Contact forces on a line: energy bounds for AAB, AAC and AABC with masses 1 : 1 : 1

Particles on a continuous line, at zero total momentum, have H = Σpᵢ²/2mᵢ − Σgᵢⱼ δ(xᵢ − xⱼ), with ħ = 1, masses m_A = 1, m_B = 1 and m_C = 1, and couplings g_AA = 1, g_AB = 3, g_AC = 2 and g_BC = 2. Like particles are bosons. Bound the bottom E of the spectrum of AAB, AAC and AABC, and test its stability.

Bounds given as decimals are rounded outwards (lower ones down, upper ones up), and decimal values of ε down. Percentages come from the printed numbers.

Pairs. If the kinetic energy is shared out as Σaᵢⱼpᵢⱼ², with pᵢⱼ conjugate to xᵢ − xⱼ, each attractive pair contributes at least −g²/4a. With μ the reduced mass, the naive a = 1/[2μ(N − 1)], for N particles, drops the pairs' overall motion, and Hall and Post's a = (mᵢ + mⱼ)/(2μΣm) does not. Their optimized version also mixes spectators' momenta into each pᵢⱼ (particles are numbered alphabetically). Percentages are gaps to the best upper bound, relative to its size.
For AAB, the attractive pairs AA and AB get a = (1/2, 1/2) and E ≥ −1/2 + 2 × (−9/2) = −19/2 (65%), or a = (2/3, 2/3) and E ≥ −3/8 + 2 × (−27/8) = −57/8 (24%). With p₁₂ = (p₁ − p₂)/2 and p₁₃ = (p₁ − p₃)/2 − (3/20)p₂, the shares can be a = (0.3045, 0.8230), rounded down, and E ≥ −6.289 (9.0%).
For AAC, the attractive pairs AA and AC get a = (1/2, 1/2) and E ≥ −1/2 + 2 × (−2) = −9/2 (57%), or a = (2/3, 2/3) and E ≥ −3/8 + 2 × (−3/2) = −27/8 (18%). With p₁₂ = (p₁ − p₂)/2 and p₁₃ = (p₁ − p₃)/2 − (1/9)p₂, the shares can be a = (0.4192, 0.7776), rounded down, and E ≥ −3.169 (11%).
For AABC, the attractive pairs AA, AB, AC and BC get a = (1/3, 1/3, 1/3, 1/3) and E ≥ −3/4 + 2 × (−27/4) + 2 × (−3) − 3 = −93/4 (93%), or a = (1/2, 1/2, 1/2, 1/2) and E ≥ −1/2 + 2 × (−9/2) + 2 × (−2) − 2 = −31/2 (28%). With p₁₂ = (p₁ − p₂)/2, p₁₃ = (p₁ − p₃)/2 − (5/44)p₂ − (1/22)p₄, p₁₄ = (p₁ − p₄)/2 − (1/52)p₂ + (1/26)p₃ and p₃₄ = (p₃ − p₄)/2 + (1/12)(p₁ + p₂), the shares can be a = (0.2478, 0.6583, 0.4753, 0.4523), rounded down, and E ≥ −14.27 (18%).

Orderings. Cut space into the orderings of the particles, and split each contact's g into shares y and y′ for the two orderings that meet there. In one ordering, give the particles numbers u that step up by y from left to right. Completing the squares |∂ᵢΨ + 2mᵢuᵢΨ|², with Σmu shifted to 0, absorbs those shares and leaves the energy ε = −2[Σmu² − (Σmu)²/Σm], so E ≥ min ε. One choice is y = g/2. Another is Barta's, 2mᵢuᵢ = −∂ᵢ ln ψ for ψ = exp(−Σκᵢⱼ|xᵢ − xⱼ|) with κ = μg, and then ε is ψ's local energy. Mirror images are counted together.
For AAB, κ = 1/2 (AA) and 3/2 (AB).
ordering | ε for y = g/2 | 2mu from ψ | its ε
AAB | −13/3 | −2, −1, 3 | −7
ABA | −9 | −2, 0, 2 | −4
Halving is limited by ABA, where u = (0, 3/2, 3) and E ≥ −2[45/4 − (9/2)²/3] = −9 (56%). Barta's choice is limited by AAB, and gives E ≥ −7 (21%).
For AAC, κ = 1/2 (AA) and 1 (AC).
ordering | ε for y = g/2 | 2mu from ψ | its ε
AAC | −7/3 | −3/2, −1/2, 2 | −13/4
ACA | −4 | −3/2, 0, 3/2 | −9/4
Halving is limited by ACA, where u = (0, 1, 2) and E ≥ −2[5 − 3²/3] = −4 (40%). Barta's choice is limited by AAC, and gives E ≥ −13/4 (14%).
For AABC, κ = 1/2 (AA), 3/2 (AB), 1 (AC) and 1 (BC).
ordering | ε for y = g/2 | 2mu from ψ | its ε
AABC | −91/8 | −3, −2, 2, 3 | −13
AACB | −59/8 | −3, −2, 1, 4 | −15
ABAC | −147/8 | −3, −1, 1, 3 | −10
ABCA | −107/8 | −3, −1, 1, 3 | −10
ACAB | −107/8 | −3, −1, 0, 4 | −13
BAAC | −75/8 | −4, 0, 1, 3 | −13
Halving is limited by ABAC, where u = (0, 3/2, 3, 4) and E ≥ −2[109/4 − (17/2)²/4] = −147/8 (52%). Barta's choice is limited by AACB, and gives E ≥ −15 (24%).

Best shares. Maximizing min ε, with y + y′ ≥ g at each contact, is a convex problem, whose solution is rounded here. The last column compares its multipliers with the orderings' probabilities in the best one-term trial state, each rounded so that they add up to 1. For AAB:
ordering | y | ε | probability
AAB | 0.5, 1.794 | −5.821 | 0.639 / 0.592
ABA | 1.206, 1.206 | −5.818 | 0.361 / 0.408
So E ≥ −5.821, and with six decimals in y, E ≥ −5.820 (0.90%, 0.06 s).
For AAC:
ordering | y | ε | probability
AAC | 0.5, 1.153 | −2.875 | 0.644 / 0.627
ACA | 0.847, 0.847 | −2.870 | 0.356 / 0.373
So E ≥ −2.875, and with six decimals in y, E ≥ −2.873 (0.42%, 0.01 s).
For AABC:
ordering | y | ε | probability
AABC | 0.5, 1.805, 0.67 | −12.13 | 0.170 / 0.165
AACB | 0.5, 1.332, 1.33 | −12.12 | 0.146 / 0.135
ABAC | 1.143, 1.195, 0.927 | −12.12 | 0.182 / 0.193
ABCA | 1.259, 1, 1.073 | −12.12 | 0.178 / 0.193
ACAB | 0.962, 0.668, 1.741 | −12.12 | 0.162 / 0.157
BAAC | 1.857, 0.5, 1.038 | −12.12 | 0.162 / 0.157
So E ≥ −12.13, and with six decimals in y, E ≥ −12.116 (0.33%, 0.04 s).

Upper bounds. The state exp(−Σ c × gap between neighbours) is continuous if each rate c depends only on the two groups that the gap separates, and an ordering then has weight Π1/c, as does its mirror image.
For AAB, ψ has c = 2 (A|AB) and 3 (B|AA), and the weighted mean of its ε gives E ≤ −40/7. Rates (2.1, 2.9) give −5.752, and a sum of six such terms gives −5.768 (0.3 s).
For AAC, ψ has c = 3/2 (A|AC) and 2 (C|AA), and the weighted mean of its ε gives E ≤ −57/20. Rates (1.6, 1.9) give −2.854, and a sum of six such terms gives −2.861 (0.2 s).
For AABC, ψ has c = 3 (A|ABC), 4 (B|AAC), 3 (C|AAB), 5 (AA|BC) and 4 (AB|AC), and the weighted mean of its ε gives E ≤ −589/49. Rates (3.1, 3.8, 3.1, 4.8, 4.1) give −12.059, and a sum of six such terms gives −12.076 (2.3 s).

Result. The same method bounds the fragments, whose energies are the break-up thresholds. For AAB, −5.820 ≤ E ≤ −5.768. The thresholds obey E(AB) ≥ −9/4 and E(AA) ≥ −1/4, so AAB is stable by at least 3.5. For AAC, −2.873 ≤ E ≤ −2.861. The thresholds obey E(AC) ≥ −1 and E(AA) ≥ −1/4, so AAC is stable by at least 1.8. For AABC, −12.116 ≤ E ≤ −12.076. The thresholds obey E(AAB) ≥ −5.820, E(ABC) ≥ −5.547, E(AC) + E(AB) ≥ −3.250 and E(AAC) ≥ −2.873, and the rest are no lower than the last, so AABC is stable by at least 6.2.